Is Seidl's plan optimal for five electrons with a softened Coulomb repulsion?

On a continuous line, the unit cells from x = 0 to 8 have constant densities ρ = A 0.25, B 0.35, C 0.6, D 0.95, E 0.95, F 0.95, G 0.6, H 0.35. Pairs at distance d repel with w = 1/√(d² + 2.25). V is the least mean repulsion of any plan, a joint distribution of the 5 positions with density ρ.

Bounds on V are rounded outwards (lower ones down, upper ones up), and percentages come from the printed numbers. Numbers after “at least” are rounded down, and those after “within” up, as is the constant κ.

With ∫xρ = 21.5 and ∫x²ρ ≈ 109.67, the mean d² of a pair is at most (1/2)(109.67 − 462.25/5) = 8.61, which would need a fixed centre of mass. As w is falling and convex in d², V ≥ 3.034.

The running totals of ρ are 0.25, 0.6, 1.2, 2.15, 3.1, 4.05, 4.65, 5. Seidl's plan puts particles where they reach t, t + 1, t + 2, t + 3 and t + 4, for t uniform in (0, 1), moving linearly through
t | positions | repulsion, at the unrounded positions
0 | 0, 2.67, 3.84, 4.89, 5.95 | 3.580
0.05 | 0.2, 2.75, 3.89, 4.95, 6 | 3.620
0.1 | 0.4, 2.83, 3.95, 5, 6.08 | 3.650
0.15 | 0.6, 2.92, 4, 5.05, 6.17 | 3.681
0.2 | 0.8, 3, 4.05, 5.11, 6.25 | 3.714
0.25 | 1, 3.05, 4.11, 5.16, 6.33 | 3.743
0.6 | 2, 3.42, 4.47, 5.53, 6.92 | 3.864
0.65 | 2.08, 3.47, 4.53, 5.58, 7 | 3.864
1 | 2.67, 3.84, 4.89, 5.95, 8 | 3.743
Integrating over t gives V ≤ 3.76852. The plan would be optimal if w were convex in d, but w is concave below d ≈ 1.06. The tangent at d = 1.91 stays under w down to 0, and using it on that stretch makes w convex and gives V ≥ 3.71532. The two differ because neighbours come within 1.06.

A plan on cell centres becomes a continuous one, with the same distances, when all particles slide together across their cells. This one gives V ≤ 3.817:
probability | cells | d | repulsion, rounded
0.05 | ACDFF | 2, 3, 5, 5, 1, 3, 3, 2, 2, 0 | 3.699
0.1 | ACEEG | 2, 4, 4, 6, 2, 2, 4, 0, 2, 2 | 3.531
0.1 | ADDFG | 3, 3, 5, 6, 0, 2, 3, 2, 3, 1 | 3.567
0.35 | BDEFG | 2, 3, 4, 5, 1, 2, 3, 1, 2, 1 | 3.886
0.05 | CCEFG | 0, 2, 3, 4, 2, 3, 4, 1, 2, 1 | 4.041
0.35 | CDEFH | 1, 2, 3, 5, 1, 2, 4, 1, 3, 2 | 3.886

For a lower bound, take any plan and round each coordinate up or down at random, independently and without bias, to a mesh of spacing h. That adds a variance of h²/6 on average, so if w″ ≤ κ the repulsion rises by at most κh²/6 for each pair, or 5κh²/3 in all. Here w″ peaks at d² = 3.375, and κ = 0.06 suffices. Whatever the plan, each cell's weight goes equally to its ends, giving node occupations m. So for any potential u on the nodes, the rounded plan costs at least the mesh bound, Σmu + min(repulsion − Σu), minimized over all their configurations. For h = 1, with an optimal u rounded:
x = 0, 1, 2, 3, 4, 5, 6, 7, 8: m = 0.125, 0.3, 0.475, 0.775, 0.95, 0.95, 0.775, 0.475, 0.175; u = 0, 0.238, 0.551, 0.906, 1.094, 1.094, 0.906, 0.551, 0.238
Rounded down, Σmu is 4.1194 and the minimum is −0.3528, with particles at 2, 3, 5, 5 and 7.

Finer meshes, with upper bounds from sliding plans across cells of side h (the best of which stands for V in gap/V), give
h | nodes | mesh bound | 5κh²/3, rounded up | V ≥ | V ≤ | gap/V | time
1 | 9 | 3.766 | 0.100 | 3.666 | 3.817 | 4.0% | 0.01 s
1/2 | 17 | 3.769 | 0.025 | 3.744 | 3.786 | 1.1% | 0.03 s
1/4 | 33 | 3.7683 | 0.0063 | 3.7620 | 3.7735 | 0.31% | 0.4 s
1/8 | 65 | 3.76839 | 0.00157 | 3.76682 | 3.76970 | 0.076% | 10 s

The best of these bounds are 3.76682 ≤ V ≤ 3.76852, so Seidl's plan is within 0.046%, but not proved optimal. Changing the range in w = 1/√(d² + s), and taking the better of the mesh h = 1/8 and the bounds from Seidl's plan:
s | V ≥ | V ≤ | Seidl's plan | which is
0.25 | 4.9464 | 4.9465 | 4.9465 | optimal, as the tangent at d = 0.64 leaves w unchanged at all its distances
1 | 4.3438 | 4.3482 | 4.3482 | within 0.11%, but not proved optimal
6.25 | 2.8886 | 2.8896 | 2.8984 | too high by at least 0.30%
20.25 | 1.9182 | 1.9185 | 1.9257 | too high by at least 0.37%